Traces of powers of H for the XXZ model on an open chain of three sites

Each site has a spin ½ with Pauli matrices X, Y, Z, and a string is a product of these. From symmetries and four moments of the spectrum, bound the lowest eigenvalue E₀ of
  (a) H = X₁X₂ + Y₁Y₂ + X₂X₃ + Y₂Y₃ − Z₁Z₂ − Z₂Z₃
  (b) H = X₁X₂ + Y₁Y₂ + X₂X₃ + Y₂Y₃ + Z₁Z₂ + Z₂Z₃
  (c) H = −4X₁X₂ − 4Y₁Y₂ − 4X₂X₃ − 4Y₂Y₃ + 3Z₁Z₂ + Z₂Z₃

Bounds are rounded outwards (lower ones down, upper ones up). Percentages come from the rounded numbers as printed.

(a) Let τ be the trace divided by 8, which picks out the constant term. Then τ(H) = 0 and τ(H²) = 1 + 1 + 1 + 1 + 1 + 1 = 6. The commuting pairs give
  2(X₁X₂)(Y₁Y₂) = −2Z₁Z₂
  2(X₁X₂)(X₂X₃) = 2X₁X₃
  2(X₁X₂)(−Z₁Z₂) = 2Y₁Y₂
  2(Y₁Y₂)(Y₂Y₃) = 2Y₁Y₃
  2(Y₁Y₂)(−Z₁Z₂) = 2X₁X₂
  2(X₂X₃)(Y₂Y₃) = −2Z₂Z₃
  2(X₂X₃)(−Z₂Z₃) = 2Y₂Y₃
  2(Y₂Y₃)(−Z₂Z₃) = 2X₂X₃
  2(−Z₁Z₂)(−Z₂Z₃) = 2Z₁Z₃
so H² = 6 − 2Z₁Z₂ + 2X₁X₃ + 2Y₁Y₂ + 2Y₁Y₃ + 2X₁X₂ − 2Z₂Z₃ + 2Y₂Y₃ + 2X₂X₃ + 2Z₁Z₃. Pairing equal strings, τ(H³) = 2 + 2 + 2 + 2 + 2 + 2 = 12 and τ(H⁴) = 6² + 2² + 2² + 2² + 2² + 2² + 2² + 2² + 2² + 2² = 72.

By Samuelson's inequality, a value taken by a fraction w of a list is within √(variance·(1/w − 1)) of its mean. With w = 1/8, E₀ ≥ −√(6·7) = −√42 ≥ −6.4808. But X₁X₂X₃ and Z₁Z₂Z₃ commute with H and anticommute with each other, so every level is at least double. Then w = 1/4 and E₀ ≥ −3√2 ≥ −4.2427.

The same inequality holds for the spectrum of (H − 3/2)². For (H − a)², the mean is τ(H²) + a² and the variance is τ(H⁴) − τ(H²)² − 4aτ(H³) + 4a²τ(H²). Here the mean is 6 + 9/4 = 33/4 and the variance is 72 − 36 − 72 + 54 = 18. So (E₀ − 3/2)² ≤ 33/4 + √(18·3) = 33/4 + 3√6, and E₀ ≥ −2.4495.

The best mixed state proportional to (H − b)² has as its energy the lower root of τ(H²)x² − τ(H³)x − τ(H²)². From 6x² − 12x − 36 = 0, E₀ ≤ 1 − √7 ≤ −1.6457. To do better, take the state (unnormalized, with Z = 1 on ↑):
  |↑↑↑⟩ on sites 1, 2 and 3, with ⟨X₁X₂⟩ = ⟨Y₁Y₂⟩ = ⟨X₂X₃⟩ = ⟨Y₂Y₃⟩ = 0, ⟨Z₁Z₂⟩ = ⟨Z₂Z₃⟩ = 1
This gives ⟨H⟩ = −1 − 1 = −2.

Hence −2.4495 ≤ E₀ ≤ −2, a gap of 22% of the trial energy's depth below the spectrum's mean (at 0). Numerically (uncertified) E₀ ≈ −2.0000, so the lower bound has all of the slack.

(b) Here τ(H²) = 1 + 1 + 1 + 1 + 1 + 1 = 6. The commuting pairs give
  2(X₁X₂)(Y₁Y₂) = −2Z₁Z₂
  2(X₁X₂)(X₂X₃) = 2X₁X₃
  2(X₁X₂)(Z₁Z₂) = −2Y₁Y₂
  2(Y₁Y₂)(Y₂Y₃) = 2Y₁Y₃
  2(Y₁Y₂)(Z₁Z₂) = −2X₁X₂
  2(X₂X₃)(Y₂Y₃) = −2Z₂Z₃
  2(X₂X₃)(Z₂Z₃) = −2Y₂Y₃
  2(Y₂Y₃)(Z₂Z₃) = −2X₂X₃
  2(Z₁Z₂)(Z₂Z₃) = 2Z₁Z₃
so H² = 6 − 2Z₁Z₂ + 2X₁X₃ − 2Y₁Y₂ + 2Y₁Y₃ − 2X₁X₂ − 2Z₂Z₃ − 2Y₂Y₃ − 2X₂X₃ + 2Z₁Z₃. Pairing equal strings, τ(H³) = −2 − 2 − 2 − 2 − 2 − 2 = −12 and τ(H⁴) = 6² + 2² + 2² + 2² + 2² + 2² + 2² + 2² + 2² + 2² = 72.

With w = 1/8, E₀ ≥ −√(6·7) = −√42 ≥ −6.4808. Again every level is at least double. Then w = 1/4 and E₀ ≥ −3√2 ≥ −4.2427.

The same inequality holds for the spectrum of (H − 1)². Here the mean is 6 + 1 = 7 and the variance is 72 − 36 + 48 + 24 = 108. So (E₀ − 1)² ≤ 7 + √(108·3) = 25, and E₀ ≥ −4.

From 6x² + 12x − 36 = 0, E₀ ≤ −1 − √7 ≤ −3.6457. To do better, take the state:
  |↑↓↓⟩ − 2|↓↑↓⟩ + |↓↓↑⟩ on sites 1, 2 and 3, with ⟨X₁X₂⟩ = ⟨Y₁Y₂⟩ = ⟨Z₁Z₂⟩ = ⟨X₂X₃⟩ = ⟨Y₂Y₃⟩ = ⟨Z₂Z₃⟩ = −2/3
This gives ⟨H⟩ = −2/3 − 2/3 − 2/3 − 2/3 − 2/3 − 2/3 = −4. The bounds meet, so E₀ = −4.

(c) Here τ(H²) = 16 + 16 + 16 + 16 + 9 + 1 = 74. The commuting pairs give
  2(−4X₁X₂)(−4Y₁Y₂) = −32Z₁Z₂
  2(−4X₁X₂)(−4X₂X₃) = 32X₁X₃
  2(−4X₁X₂)(3Z₁Z₂) = 24Y₁Y₂
  2(−4Y₁Y₂)(−4Y₂Y₃) = 32Y₁Y₃
  2(−4Y₁Y₂)(3Z₁Z₂) = 24X₁X₂
  2(−4X₂X₃)(−4Y₂Y₃) = −32Z₂Z₃
  2(−4X₂X₃)(Z₂Z₃) = 8Y₂Y₃
  2(−4Y₂Y₃)(Z₂Z₃) = 8X₂X₃
  2(3Z₁Z₂)(Z₂Z₃) = 6Z₁Z₃
so H² = 74 − 32Z₁Z₂ + 32X₁X₃ + 24Y₁Y₂ + 32Y₁Y₃ + 24X₁X₂ − 32Z₂Z₃ + 8Y₂Y₃ + 8X₂X₃ + 6Z₁Z₃. Pairing equal strings, τ(H³) = −4·24 − 4·24 − 4·8 − 4·8 + 3·(−32) − 32 = −384 and τ(H⁴) = 74² + 32² + 32² + 24² + 32² + 24² + 32² + 8² + 8² + 6² = 10888.

With w = 1/8, E₀ ≥ −√(74·7) = −√518 ≥ −22.7597. Again every level is at least double. Then w = 1/4 and E₀ ≥ −√222 ≥ −14.8997.

The same inequality holds for the spectrum of (H − 5)². Here the mean is 74 + 25 = 99 and the variance is 10888 − 5476 + 7680 + 7400 = 20492. So (E₀ − 5)² ≤ 99 + √(20492·3) = 99 + 2√15369, and E₀ ≥ −13.6265.

From 74x² + 384x − 5476 = 0, E₀ ≤ −11.5796. To do better, take the state:
  3|↑↑↓⟩ + 6|↑↓↑⟩ − 4|↑↓↓⟩ + 4|↓↑↑⟩ − 6|↓↑↓⟩ − 3|↓↓↑⟩ on sites 1, 2 and 3, with ⟨X₁X₂⟩ = ⟨Y₁Y₂⟩ = 48/61, ⟨Z₁Z₂⟩ = −43/61, ⟨X₂X₃⟩ = ⟨Y₂Y₃⟩ = 36/61, ⟨Z₂Z₃⟩ = −29/61
This gives ⟨H⟩ = −4·(48/61) − 4·(48/61) − 4·(36/61) − 4·(36/61) + 3·(−43/61) − 29/61 = −830/61 ≤ −13.6065.

Hence −13.6265 ≤ E₀ ≤ −13.6065, a gap of 0.15% of the trial energy's depth below the spectrum's mean (at 0). Numerically E₀ ≈ −13.6114, so the lower bound has 76% of the slack.